The muonic molecule ppμ with rounded masses: a lower bound from the local energy, built term by term

Particles 1, 2 and 3 move with masses 9, 9 and 1 and charges 1, 1 and −1, and their centre of mass is at rest. The distances of 1 and 2 from 3 are a and b, and from each other u. Throughout, ∇² stands for Σ∇ᵢ²/mᵢ and ∇f·∇g for Σ∇ᵢf·∇ᵢg/mᵢ, summed over the moving particles. E is the ground-state energy. In units with ħ = 1, in which the Coulomb energy of unit charges at unit distance is 1,
  H = −∇²/2 + V, with V = −1/a − 1/b + 1/u.
A large variational calculation gives E ≈ −0.495249 (computed), and the continuum starts at −0.45. The task is to prove a lower bound without a basis set.

The configurations are |a − b| ≤ u ≤ a + b. The cosines of the triangle's angles at 1, 2 and 3 are c₁ = (a² + u² − b²)/(2au), c₂ = (b² + u² − a²)/(2bu) and c = (a² + b² − u²)/(2ab). The lowest state is unique and has no nodes, so it is a function of a, b and u that is symmetric in a and b. With Δ = ∇²,
  |∇a|² = 10/9, |∇b|² = 10/9, |∇u|² = 2/9, ∇a·∇b = c, ∇a·∇u = c₁/9, ∇b·∇u = c₂/9, Δa = 20/(9a), Δb = 20/(9b), Δu = 4/(9u).

The local energy of φ = exp(−S) is
  W = Hφ/φ = V + ΔS/2 − |∇S|²/2.
For any state ψ of this form, integration by parts gives ⟨ψ|H − W|ψ⟩ = ∫|∇ψ − ψ∇φ/φ|²/2 ≥ 0, so E ≥ inf W (Barta's inequality). Here S must be finite inside the region. It may have cusps, but no kink across a surface, which would add a delta function to W. W is concave in the coefficients of S, so optimizing them is a convex problem with one constraint for each configuration, and only a few constraints are active. Adding a multiple of f to S changes W at the rate Δf/2 − ∇S·∇f. It can raise the best bound by at most its coefficient times the sum of these rates, weighted by the active constraints' Lagrange multipliers. Limits are for ε → 0⁺. Where W diverges, the constraint is that its leading coefficient is not negative, and the rates are those of that coefficient. The rates use the printed coefficients. Multipliers and optimized values are only computed. The multipliers add up to 1, apart from those where W diverges, and negligible ones are left out. “Proved” means that W ≥ the bound, with its denominators cleared, was verified rigorously for all configurations by Bernstein subdivision. Proved bounds are rounded down, and the gaps and their percentages come from the bounds and E as printed.

Start with S = α(a + b) + βu, for which
  W = (10α − 9)/(9a) + (10α − 9)/(9b) + (2β + 9)/(9u) − 10α²/9 − β²/9 − α²c − αβc₁/9 − αβc₂/9.
With β = 0 and α = 0.9, E ≥ −1.71 is proved, which leaves a gap of 1.2 to the computed E.
At the optimum, the active constraints are:
  (1) a = 1/ε + 2, b = 2, u = 1/ε (particle 1 far away, in line on the same side of 3): W → −19α²/9 − β²/9 + 5α/9 − 1/2, multiplier 1
  (2) a = 2 + ε, b = ε, u = 2 (particle 2 at 3, in line on the same side of 3): εW → 10α/9 − 1, multiplier 2.9
Constraint (1) lies on a = 1/ε + b, u = 1/ε, where
  W → (10α − 9)/(9b) − 19α²/9 − β²/9.

Each new term comes from a scan of simple ones, with constants sized from the variational wave function. Every candidate in turn is added, with all the coefficients roughly optimized, and one is picked by how much of the gap it closes, with a penalty for a long Δf. The other candidates shown are sampled afterwards, favouring those that gain, but leaving out any that beat it or nearly tie. Pairs of the candidates shown are tried too, though some may be skipped. A pair is kept only if it looks clearly better than those tried that include the term picked and have no tiny coefficient. The search also tries dropping a term that it added earlier, or changing any constant in it. These tries are reported only when they are adopted.

Round 1. About 130 candidates are tried for a term γf, including these:
  f = ln(2 + a) + ln(2 + b), Δf = 20/(9a(2 + a)) − 10/(9(2 + a)²) + 20/(9b(2 + b)) − 10/(9(2 + b)²).
  f = ln(5 + u²), Δf = 4/(3(5 + u²)) − 8u²/(9(5 + u²)²).
  f = u²/(3 + a + b + u), Δf = 4/(3(3 + a + b + u)) − 20u²/(9a(3 + a + b + u)²) − 20u²/(9b(3 + a + b + u)²) − 4u(3 + c₁ + c₂)/(9(3 + a + b + u)²) + 4u²(11 + 9c + c₁ + c₂)/(9(3 + a + b + u)³).
Two more from the sample are left out, because their weighted sums of rates are unreliable.
With all the coefficients optimized again:
  f | rates at (1), (2) | weighted sum | best γ | bound
  ln(2 + a) + ln(2 + b) | −0.37, 0.56 | 1.3 | 2.7 | −0.91
  ln(5 + u²) | 0, 0 | 0 | no gain (meaning under about 1% of what is left to gain)
  u²/(3 + a + b + u) | 0.81, −0.091 | 0.55 | no gain
Keep ln(2 + a) + ln(2 + b), so that S = α(a + b) + βu + γ(ln(2 + a) + ln(2 + b)).
With γ = 2.7, β = 0.5 and α = −0.16, E ≥ −0.92 is proved, which leaves a gap of 0.42.
At the optimum, the active constraints are:
  (1) a = 2.79, b = 0.52, u = 2.27 (in line on the same side of 3): multiplier 0.85
  (2) a = 1/ε + 0.635, b = 0.635, u = 1/ε + 1.27 (particle 1 far away, in line on opposite sides of 3): multiplier 0.15
Constraint (1) lies on a = b + ℓ, u = ℓ for some ℓ, where
  W = (10α − 9)/(9b) + (2β + 9)/(9ℓ) + 10γ/(9b(2 + b)) − 5γ/(9(2 + b)²) + 10γ/(9(2 + b + ℓ)(b + ℓ)) − 5γ/(9(2 + b + ℓ)²) + (10α − 9)/(9(b + ℓ)) − (β − 0.5γ/(2 + b) + 0.5γ/(2 + b + ℓ))²/9 − 19(2α + γ/(2 + b) + γ/(2 + b + ℓ))²/36.

Round 2. About 130 candidates are tried for a term δf, including these:
  f = u/(2 + a + b), Δf = 4/(9u(2 + a + b)) − 2(c₁ + c₂)/(9(2 + a + b)²) − 20u/(9a(2 + a + b)²) − 20u/(9b(2 + a + b)²) + 4u(10 + 9c)/(9(2 + a + b)³).
  f = (a − b)²/(3 + u)², Δf = 40(a − b)/(9a(3 + u)²) − 40(a − b)/(9b(3 + u)²) + 4(10 − 9c)/(9(3 + u)²) − 8(a − b)²/(9u(3 + u)³) + 8(a − b)(c₂ − c₁)/(9(3 + u)³) + 4(a − b)²/(3(3 + u)⁴).
  f = au/(a + b + u) + bu/(a + b + u), Δf = 2(2a³b − a³u + 4a²b² − a²bu + a²u² + 2ab³ − ab²u + au³ − b³u + b²u² + bu³ + 9u⁴)/(9abu(a + b + u)²).
  f = ln(5 + a + b − u), Δf = 20/(9a(5 + a + b − u)) + 20/(9b(5 + a + b − u)) − 4/(9u(5 + a + b − u)) − 2(11 + 9c − c₁ − c₂)/(9(5 + a + b − u)²).
  f = u/(5 + a + b), Δf = 4/(9u(5 + a + b)) − 2(c₁ + c₂)/(9(5 + a + b)²) − 20u/(9a(5 + a + b)²) − 20u/(9b(5 + a + b)²) + 4u(10 + 9c)/(9(5 + a + b)³).
  f = (a − b)²/(1 + u), Δf = 40(a − b)/(9a(1 + u)) − 40(a − b)/(9b(1 + u)) + 4(10 − 9c)/(9(1 + u)) − 4(a − b)²/(9u(1 + u)²) + 4(a − b)(c₂ − c₁)/(9(1 + u)²) + 4(a − b)²/(9(1 + u)³).
With all the coefficients optimized again:
  f | rates at (1), (2) | weighted sum | best δ | bound
  u/(2 + a + b) | 0.092, 0 | 0.078 | 3.4 | −0.71
  (a − b)²/(3 + u)² | −0.30, 0 | −0.26 | −1.2 | −0.70
  au/(a + b + u) + bu/(a + b + u) | −0.16, 0.34 | −0.085 | −1.5 | −0.82
  ln(5 + a + b − u) | −0.11, 0.35 | −0.041 | −3.0 | −0.81
  u/(5 + a + b) | 0.030, 0 | 0.026 | 7.5 | −0.79
  (a − b)²/(1 + u) | −2.5, 1.0 | −2.0 | −0.18 | −0.65
Keep (a − b)²/(1 + u), so that S = α(a + b) + βu + γ(ln(2 + a) + ln(2 + b)) + δ(a − b)²/(1 + u).
With δ = −0.18, γ = 1.2, β = 0.1 and α = 0.3, E ≥ −0.651 is proved, which leaves a gap of 0.16.
At the optimum, the active constraints are:
  (1) a = 2.88, b = 0.9, u = 2.55 (60° apart as seen from 3): multiplier 0.91
  (2) a = 1/ε + 1.35, b = 1.35, u = 1/ε + 2.7 (particle 1 far away, in line on opposite sides of 3): multiplier 0.09
  (3) a = ε + ε², b = ε², u = ε (both at 3, in line on the same side of 3): ε²W → 10α/9 + 5γ/9 − 1, multiplier 0.31
Constraint (2) lies on a = 1/ε + 0.5ℓ, b = 0.5ℓ, u = 1/ε + ℓ for some ℓ, where
  W → 2(10α − 20δ − 9)/(9ℓ) + 20γ/(9ℓ(2 + 0.5ℓ)) − 5γ/(9(2 + 0.5ℓ)²) − (α + β − δ + 0.5γ/(2 + 0.5ℓ))²/9 − 19(4δ − γ/(2 + 0.5ℓ))²/36.

Round 3. Try other constants in the term ln(2 + a) + ln(2 + b), written as ln(k + a) + ln(k + b):
  k = 0.3: −0.624
  k = 1: −0.630
  k = 5: −0.734
  k = 10: −0.851
Keep k = 0.3, so that S = α(a + b) + βu + γ(ln(0.3 + a) + ln(0.3 + b)) + δ(a − b)²/(1 + u).
With δ = −0.22, γ = 0.16, β = 0.3 and α = 0.534, E ≥ −0.626 is proved, which leaves a gap of 0.13.
At the optimum, the active constraints are:
  (1) a = 1.02, b = 0.7, u = 1.37 (104° apart as seen from 3): multiplier 0.53
  (2) a = 15.87, b = 1.57, u = 14.3 (in line on the same side of 3): multiplier 0.47

Round 4. About 130 candidates are tried for a term ηf, including these:
  f = ln(3 + a + b + u), Δf = 20/(9a(3 + a + b + u)) + 20/(9b(3 + a + b + u)) + 4/(9u(3 + a + b + u)) − 2(11 + 9c + c₁ + c₂)/(9(3 + a + b + u)²).
  f = 1/(5 + a + b), Δf = −20/(9a(5 + a + b)²) − 20/(9b(5 + a + b)²) + 4(10 + 9c)/(9(5 + a + b)³).
  f = ab/(2 + a + b)², Δf = 20a/(9b(2 + a + b)²) + 20b/(9a(2 + a + b)²) + 2c/(2 + a + b)² − 4a(20 + 9c)/(9(2 + a + b)³) − 4b(20 + 9c)/(9(2 + a + b)³) + 4ab(10 + 9c)/(3(2 + a + b)⁴).
  f = ln(2 + a + b), Δf = 20/(9a(2 + a + b)) + 20/(9b(2 + a + b)) − 2(10 + 9c)/(9(2 + a + b)²).
  f = u²/(a + b), Δf = 4/(3(a + b)) − 20u²/(9a(a + b)²) − 20u²/(9b(a + b)²) − 4u(c₁ + c₂)/(9(a + b)²) + 4u²(10 + 9c)/(9(a + b)³).
  f = ln(5 + a + b), Δf = 20/(9a(5 + a + b)) + 20/(9b(5 + a + b)) − 2(10 + 9c)/(9(5 + a + b)²).
  f = 1/(5 + a + u) + 1/(5 + b + u), Δf = −20/(9a(5 + a + u)²) − 4/(9u(5 + a + u)²) + 4(6 + c₁)/(9(5 + a + u)³) − 20/(9b(5 + b + u)²) − 4/(9u(5 + b + u)²) + 4(6 + c₂)/(9(5 + b + u)³).
With all the coefficients optimized again:
  f | rates at (1), (2) | weighted sum | best η | bound
  ln(3 + a + b + u) | 0.20, −0.050 | 0.083 | 1.4 | −0.590
  1/(5 + a + b) | −0.026, 0.0037 | −0.012 | −3.6 | −0.605
  ab/(2 + a + b)² | −0.0028, −0.020 | −0.011 | no gain
  ln(2 + a + b) | 0.33, −0.092 | 0.13 | 0.28 | −0.602
  u²/(a + b) | −0.35, 1.3 | 0.43 | 0.044 | −0.616
  ln(5 + a + b) | 0.20, −0.079 | 0.069 | 0.46 | −0.605
  1/(5 + a + u) + 1/(5 + b + u) | −0.019, 0.0023 | −0.0090 | −11 | −0.593
Keep ln(3 + a + b + u), so that S = α(a + b) + βu + γ(ln(0.3 + a) + ln(0.3 + b)) + δ(a − b)²/(1 + u) + η ln(3 + a + b + u).
With η = 1.4, δ = −0.24, γ = −0.009, β = 0.02 and α = 0.47, E ≥ −0.592 is proved, which leaves a gap of 0.097.
At the optimum, the active constraints are:
  (1) a = 2.45, b = 0.91, u = 2.31 (70° apart as seen from 3): multiplier 1
  (2) a = ε + ε², b = ε², u = ε (both at 3, in line on the same side of 3): ε²W → 10α/9 + 100γ/27 + 10η/27 − 1, multiplier 0.1
  (3) a = 1/ε + ε, b = ε, u = 1/ε (particle 2 at 3, particle 1 far away, in line on the same side of 3): εW → 10α/9 + 100γ/27 − 20δ/9 − 1, multiplier 0.015

Round 5. The term ln(0.3 + a) + ln(0.3 + b) now adds little, as the others alone can reach −0.591.
Drop it, so that S = α(a + b) + βu + δ(a − b)²/(1 + u) + η ln(3 + a + b + u).
With η = 1.3, δ = −0.24, β = 0.03 and α = 0.47, E ≥ −0.592 is proved, which leaves a gap of 0.097.
At the optimum, the active constraints are:
  (1) a = 2.47, b = 0.89, u = 2.33 (71° apart as seen from 3): multiplier 1
  (2) a = ε + ε², b = ε², u = ε (both at 3, in line on the same side of 3): ε²W → 10α/9 + 10η/27 − 1, multiplier 0.091

Round 6. About 130 candidates are tried for a term γf, including these:
  f = 1/(5 + a + b).
  f = (a − b)²/(3 + u), Δf = 40(a − b)/(9a(3 + u)) − 40(a − b)/(9b(3 + u)) + 4(10 − 9c)/(9(3 + u)) − 4(a − b)²/(9u(3 + u)²) + 4(a − b)(c₂ − c₁)/(9(3 + u)²) + 4(a − b)²/(9(3 + u)³).
  f = (a − u)/(2 + a + u) + (b − u)/(2 + b + u).
  f = ln(30 + u²), Δf = 4/(3(30 + u²)) − 8u²/(9(30 + u²)²).
  f = ln(2 + a + b).
  f = ln(50 + a² + b²), Δf = 4(1500 + 11a² + 11b² + 9u²)/(9(50 + a² + b²)²).
With all the coefficients optimized again:
  f | rates at (1), (2) | weighted sum | best γ | bound
  1/(5 + a + b) | 0.0066, −0.044 | 0.0026 | 14 | −0.567
  (a − b)²/(3 + u) | 0.0072, 0 | 0.0072 | no gain
  (a − u)/(2 + a + u) + (b − u)/(2 + b + u) | −0.064, 0.56 | −0.013 | −0.66 | −0.585
  ln(30 + u²) | 0.0044, 0 | 0.0044 | 6.6 | −0.565
  ln(2 + a + b) | −0.072, 0.56 | −0.021 | −1.5 | −0.568
  ln(50 + a² + b²) | 0.014, 0 | 0.014 | 0.81 | −0.581
Keep ln(30 + u²), so that S = α(a + b) + βu + δ(a − b)²/(1 + u) + η ln(3 + a + b + u) + γ ln(30 + u²).
With γ = 7, η = 1.4, δ = −0.25, β = −0.96 and α = 0.437, E ≥ −0.567 is proved, which leaves a gap of 0.072.
At the optimum, the active constraints are:
  (1) a = 2.32, b = 0.79, u = 2.28 (77° apart as seen from 3): multiplier 0.54
  (2) a = 3.59, b = 0.91, u = 3.52 (78° apart as seen from 3): multiplier 0.39
  (3) a = 2/ε, b = 1/ε, u = 1/ε (both far away, in line on the same side of 3): W → −19α²/9 − β²/9 − 2βδ/9 − δ²/9, multiplier 0.07
  (4) a = ε + ε², b = ε², u = ε (both at 3, in line on the same side of 3): ε²W → 10α/9 + 10η/27 − 1, multiplier 0.0081

Round 7. About 120 candidates are tried for a term ζf, including these:
  f = u²/(3 + a + b + u).
  f = ln(1 + u), Δf = 4/(9u(1 + u)) − 2/(9(1 + u)²).
  f = ln(3 + u), Δf = 4/(9u(3 + u)) − 2/(9(3 + u)²).
  f = 1/(5 + a + b).
  f = ln(2 + a + b).
With all the coefficients optimized again:
  f | rates at (1), (2), (3), (4) | weighted sum | best ζ | bound
  u²/(3 + a + b + u) | 0.018, −0.0049, 0.23, 0 | 0.024 | no gain
  ln(1 + u) | −0.0073, −0.019, 0, 0 | −0.011 | −2.1 | −0.559
  ln(3 + u) | −0.0021, −0.012, 0, 0 | −0.0058 | −2.9 | −0.561
  1/(5 + a + b) | 0.0011, 0.0031, 0, −0.044 | 0.0014 | 15 | −0.546
  ln(2 + a + b) | −0.00063, −0.031, 0, 0.56 | −0.0079 | −1.6 | −0.555
Keep 1/(5 + a + b), so that S = α(a + b) + βu + δ(a − b)²/(1 + u) + η ln(3 + a + b + u) + γ ln(30 + u²) + ζ/(5 + a + b).
With ζ = 15, γ = 6, η = 3.67, δ = −0.249, β = −1.1 and α = 0.403, E ≥ −0.547 is proved, which leaves a gap of 0.052.
At the optimum, the active constraints are:
  (1) a = 3.21, b = 1.13, u = 3 (69° apart as seen from 3): multiplier 0.8
  (2) a = 2.3, b = 0.4, u = 2.7 (in line on opposite sides of 3): multiplier 0.13
  (3) a = 2/ε, b = 1/ε, u = 1/ε (both far away, in line on the same side of 3): W → −19α²/9 − β²/9 − 2βδ/9 − δ²/9, multiplier 0.07
  (4) a = 1/ε + ε, b = ε, u = 1/ε (particle 2 at 3, particle 1 far away, in line on the same side of 3): εW → 10α/9 − 20δ/9 − 1, multiplier 0.037

Round 8. About 110 candidates are tried for a term κf, including these:
  f = u², Δf = 4/3. It makes ε²W → −4κ²/9 at a = 1/ε + 2, b = 2, u = 1/ε, so κ = 0.
  f = (b − u)²/(1 + a) + (a − u)²/(1 + b).
  f = u²/(10 + u), Δf = 4/(3(10 + u)) − 4u/(3(10 + u)²) + 4u²/(9(10 + u)³).
  f = ln(1 + u).
  f = ln(2 + (a − b)²), Δf = 40(a − b)/(9a(2 + (a − b)²)) − 40(a − b)/(9b(2 + (a − b)²)) + 4(10 − 9c)/(9(2 + (a − b)²)) + 8(9c − 10)(a − b)²/(9(2 + (a − b)²)²).
  f = ln(100 + a² + b² + u²), Δf = 8(1650 + 7a² + 7b² + 19u²)/(9(100 + a² + b² + u²)²).
  f = (a − u)/(5 + a + u) + (b − u)/(5 + b + u).
With all the coefficients optimized again:
  f | rates at (1), (2), (3), (4) | weighted sum | best κ | bound
  (b − u)²/(1 + a) + (a − u)²/(1 + b) | 0.98, −3.9, −1.0, −2.2 | 0.13 | no gain
  u²/(10 + u) | 0.0044, −0.030, 0.30, 0 | 0.021 | 1.3 | −0.536
  ln(1 + u) | −0.010, −0.037, 0, 0 | −0.013 | −2.9 | −0.534
  ln(2 + (a − b)²) | −0.27, −1.0, 0, 0 | −0.35 | −0.0066 | −0.544
  ln(100 + a² + b² + u²) | −0.0027, 0.068, 0, 0 | 0.0067 | 0.22 | −0.545
  (a − u)/(5 + a + u) + (b − u)/(5 + b + u) | −0.058, 0.43, 0, 0 | 0.0095 | 0.11 | −0.545
Keep ln(1 + u), so that S = α(a + b) + βu + δ(a − b)²/(1 + u) + η ln(3 + a + b + u) + γ ln(30 + u²) + ζ/(5 + a + b) + κ ln(1 + u).
With κ = −3, ζ = 17, γ = 3.7, η = 3.85, δ = −0.246, β = −0.2 and α = 0.409, E ≥ −0.536 is proved, which leaves a gap of 0.041.

So far, S = 0.409(a + b) − 0.2u − 0.246(a − b)²/(1 + u) + 3.85 ln(3 + a + b + u) + 3.7 ln(30 + u²) + 17/(5 + a + b) − 3 ln(1 + u)
gives E ≥ −0.536. The gap is 3.4% of the first one, and 90% of the binding energy. Optimized, all the terms give −0.534, and leaving out one that was added earlier would give:
  without (a − b)²/(1 + u): −1.71
  without ln(3 + a + b + u): −0.583
  without ln(30 + u²): −0.551
  without 1/(5 + a + b): −0.559

The search went further. Those steps are left out, as each gained little or was not proved, but they did lead to a better bound. The best one proved is E ≥ −0.534, which leaves a gap of 0.039, and comes from
  S = 0.488(a + b) + 0.28u − 0.22(a − b)²/(1 + u) + 3.94 ln(3 + a + b + u) + 2 ln(30 + u²) + 20/(5 + a + b) − 3.7 ln(1 + u) − 0.8 ln(50 + a² + b²).